A band-filling lower bound for the Hubbard model on the stacked kagome lattice at n = 3/2

Spin-½ electrons move on an infinite three-dimensional lattice with sites A, B and C in each cell. Each cell's bonds, with the far end's cell offset in brackets, are of two types:
  α: A–B, A–C, B–C, B–A(1,0,0), C–A(0,1,0), B–C(1,−1,0), with t = 1
  β (between layers): A–A(0,0,1), B–B(0,0,1), C–C(0,0,1), with t = 0.5
Each site has six bonds.

  H = −Σ_bonds t T_ij + Σ_sites U d_i,

with T_ij = Σ_σ (c†_iσ c_jσ + h.c.), n_i = n_i↑ + n_i↓ and d_i = n_i↑ n_i↓. Here U = 1. There are n = 3/2 electrons per site, or 9/2 per cell, and e is the ground-state energy per site. How well does Pauli's principle for the Hubbard operators bound e?

Bounds are rounded outwards (lower ones down, upper ones up), and a tiny safety margin can shift even round values. Gaps and percentages come from the printed numbers.

All sites are equivalent, so a ground state averaged over lattice symmetries and spin rotations has ⟨n_iσ⟩ = 3/4. Split c_σ into ξ_σ = c_σ(1 − n_−σ) and η_σ = c_σ n_−σ. Their mean anticommutators are 1/4 and 3/4, with no cross term. On a site Σ_σ η†η = 2d and ξ†η = 0, so for any μ and λ, H − μN is a quadratic form in (ξ, η). Each level ε of the hopping matrix gives it the block [[ε − μ, ε − λ], [ε − λ, ε − μ + 0.5]]. Since 0 ≤ A†A ≤ {A, A†} for any sum A of these operators, the matching block of occupations lies between 0 and diag(1/4, 3/4). Its least energy f is the sum of the negative eigenvalues of that diagonal matrix times the form's block. They solve E² − τE + D = 0, with τ the product's trace and D its determinant. With both spins,
  e ≥ 1.5μ + 2 avg f(ε),
where avg is the mean over the levels.

At wave vector k the levels solve ε³ + (3 cos k₃)ε² − (4.5 + 2 cos k₁ + 2 cos k₂ + 2 cos(k₁ − k₂) − 1.5 cos 2k₃)ε + 4 + 4 cos k₁ + 4 cos k₂ − 5.25 cos k₃ − cos(k₁ + k₃) − cos(k₁ − k₃) + 4 cos(k₁ − k₂) − cos(k₂ + k₃) − cos(k₂ − k₃) − cos(k₁ − k₂ + k₃) − cos(k₁ − k₂ − k₃) + 0.25 cos 3k₃ = 0. Let w sum the products of t over the walks of j steps from A to each site. By j:
    1: 1 on B(−1,0,0), C(0,−1,0), B, C; 0.5 on A(0,0,−1), A(0,0,1). Σw² = 4.5.
    2: 4.5 on A; 1 on 20 sites; 0.25 on A(0,0,−2), A(0,0,2). Σw² = 40.375.
    3: 8.5 on 4 sites; 6.375 on A(0,0,−1), A(0,0,1); 4 on A; 2 on 10 sites; 1.5 on 24 sites; 1 on 12 sites; 0.75 on 8 sites; 0.125 on A(0,0,−3), A(0,0,3). Σw² = 496.8125.
    4: 40.375 on A; 18 on 4 sites; 15.5 on 8 sites; 15 on 4 sites; 14 on 4 sites; 8 on A(0,0,−1), A(0,0,1); 6.25 on A(0,0,−2), A(0,0,2); 6 on A(−1,1,0), A(1,−1,0); 4 on 28 sites; 3 on 4 sites; 2 on 26 sites; 1.5 on 24 sites; 1 on 16 sites; 0.5 on 8 sites; 0.0625 on A(0,0,−4), A(0,0,4). Σw² ≈ 7470.3.
    5: 102.875 on 4 sites; 85.3125 on A(0,0,−1), A(0,0,1); 80 on A; 46 on 4 sites; 44 on 4 sites; 42 on A(−1,1,0), A(1,−1,0); 41.25 on 8 sites; 33.75 on 8 sites; 31.25 on 8 sites; 25 on 8 sites; 22 on 4 sites; 18.75 on 8 sites; 15 on 4 sites; 10 on 18 sites; 8 on A(−1,−1,0), A(1,1,0); 7.5 on 8 sites; 6 on 4 sites; 5.15625 on A(0,0,−3), A(0,0,3); 5 on 32 sites; 4 on 4 sites; 2.5 on 56 sites; 2 on 10 sites; 1.25 on 24 sites; 1 on 12 sites; 0.3125 on 8 sites; 0.03125 on A(0,0,−5), A(0,0,5). Σw² ≈ 128090.
The moment M_j = avg ε^j is (−1)^j w at the start, and M_2j = Σw². These and longer walks give M_1 = 0, M_2 = 4.5, M_3 = −4, M_4 = 40.375, M_5 = −80, M_6 = 496.8125, M_7 = −1466.5 and M_8 ≈ 7470.3. Numbers marked ≈ are rounded from exact fractions, which the later steps use.

A site's |t| add up to 5, so x = ε/5 lies in [−1, 1], and any polynomial p(x) ≤ f there gives a bound. It suffices that p ≤ 0, p ≤ τ and p² − τp + D ≥ 0, which exact root isolation confirms. The mean of x^j is M_j/5^j.
  μ = 1.6, λ = 1.4: τ = ε − 1.225, D = 0.01875ε − 0.0375, p = −2.529x² + 3.764x − 1.401, and 2.4 + 2(−1.401 − 2.529 × 0.18) gives e ≥ −1.3125.
  μ = 2.2, λ = 2: τ = ε − 1.825, D = 0.01875ε − 0.04875, p = −2.761x⁴ − 3.139x³ − 0.637x² + 5.136x − 1.859, and 3.3 + 2(−1.859 − 0.637 × 0.18 − 3.139 × (−0.032) − 2.761 × 0.0646) gives e ≥ −0.8032.
  μ = 2.4, λ = 2.1: τ = ε − 2.025, D = −0.01875ε + 0.028125, p = −2.055x⁶ − 4.943x⁵ − 3.973x⁴ − 1.008x³ + 0.113x² + 5.048x − 2.03, and 3.6 + 2(−2.03 + 0.113 × 0.18 − 1.008 × (−0.032) − 3.973 × 0.0646 − 4.943 × (−0.0256) − 2.055 × 0.031796) gives e ≥ −0.7458.
For the last, with each entry rounded from its exact value:
ε | τ | D | roots | f | p
−5 | −7.025 | 0.122 | −7.008, −0.017 | −7.025 | −7.042
−3.75 | −5.775 | 0.098 | −5.758, −0.017 | −5.775 | −5.777
−2.5 | −4.525 | 0.075 | −4.508, −0.017 | −4.525 | −4.526
−1.25 | −3.275 | 0.052 | −3.259, −0.016 | −3.275 | −3.280
0 | −2.025 | 0.028 | −2.011, −0.014 | −2.025 | −2.030
1.25 | −0.775 | 0.005 | −0.769, −0.006 | −0.775 | −0.798
2.5 | 0.475 | −0.019 | −0.037, 0.512 | −0.037 | −0.039
3.75 | 1.725 | −0.042 | −0.024, 1.749 | −0.024 | −1.402
5 | 2.975 | −0.066 | −0.022, 2.997 | −0.022 | −8.848

Upper bounds come from trial states. Uncorrelated sites, filled at random so as to minimize just the on-site terms, have energy 0.5. A Hartree–Fock state with no appreciable local spins and about equal densities on all sites gives e ≤ −0.6550. Separate rods holding 16/27 of the bonds, in matrix-product states of bond dimension 50, give e ≤ −0.4295. A gap is the distance from a lower bound to −0.6550, relative to the energy 0.5 + 0.6550 = 1.1550 gained over the uncorrelated sites.

Higher degrees use longer walks:
highest degree allowed | μ | λ | lower bound | gap | seconds
2 | 1.6 | 1.4 | −1.3125 | 57% | 0.2
4 | 2.2 | 2 | −0.8032 | 13% | 0.2
6 | 2.4 | 2.1 | −0.7458 | 7.9% | 0.2
8 | 2.34 | 2.07 | −0.7324 | 6.7% | 0.2
12 | 2.15 | 1.87 | −0.6981 | 3.7% | 0.3
16 | 2.12 | 1.83 | −0.6913 | 3.1% | 1
24 | 2.11 | 1.81 | −0.6852 | 2.6% | 1

Bounding the two parts of H separately gives −1.2298 for the free band (at degree 24) and 0.5 for the on-site term, or −0.7298 together, a gap of 6.5%. The table's last row closes 60% of that. With λ = μ, so that no multiple of ξ†η = 0 is added to H − μ Σ c†c, degree 24 gives −0.8387 in place of −0.6852.

Anderson's bound instead spreads one cell of H − μN over equivalent terms of an operator h on the sites A000 B000 C000 A001 B001 C001, numbered from 1, and takes its lowest level over all particle numbers. Sites are named by position, so B100 is site B of cell (1,0,0). The best weights, at μ = 3.69, round to
  h = −6(T_12 + T_13 + T_23 + T_45 + T_46 + T_56)/6 − 1.5(T_14 + T_25 + T_36)/3 + 3(d_1 + d_2 + d_3 + d_4 + d_5 + d_6)/6 − 11.07(n_1 + n_2 + n_3 + n_4 + n_5 + n_6)/6.
With 0, 1, 2, … electrons the lowest levels are about 0.00, −4.35, −8.61, −11.88, −15.07, −16.25, −17.42, −18.44, −19.456, −19.455, −19.450, −19.30, −19.14. The proved minimum gives e ≥ [−19.4563 + 3.69 × 4.5]/3 ≥ −0.9505. A separate certificate, not shown, has less rounded coefficients, and its own minimum over all particle numbers gives −0.9501.
Below, n varies, and new upper bounds are from mean-field states.
n | separate parts | degree 24 | cluster | upper bound
1 | −1.8100 | −1.5892 | −2.1166 | −1.5459
5/4 | −1.3329 | −1.2235 | −1.7037 | −1.1717
3/2 | −0.7298 | −0.6852 | −0.9501 | −0.6550
7/4 | 0.0436 | 0.0524 | −0.0001 | 0.0653
The cluster never beats the degree-24 bound here.

Result: −0.6852 ≤ e ≤ −0.6550, a gap of 2.6%. The lower bound comes from band filling at degree 24, by a separate certificate that is not shown.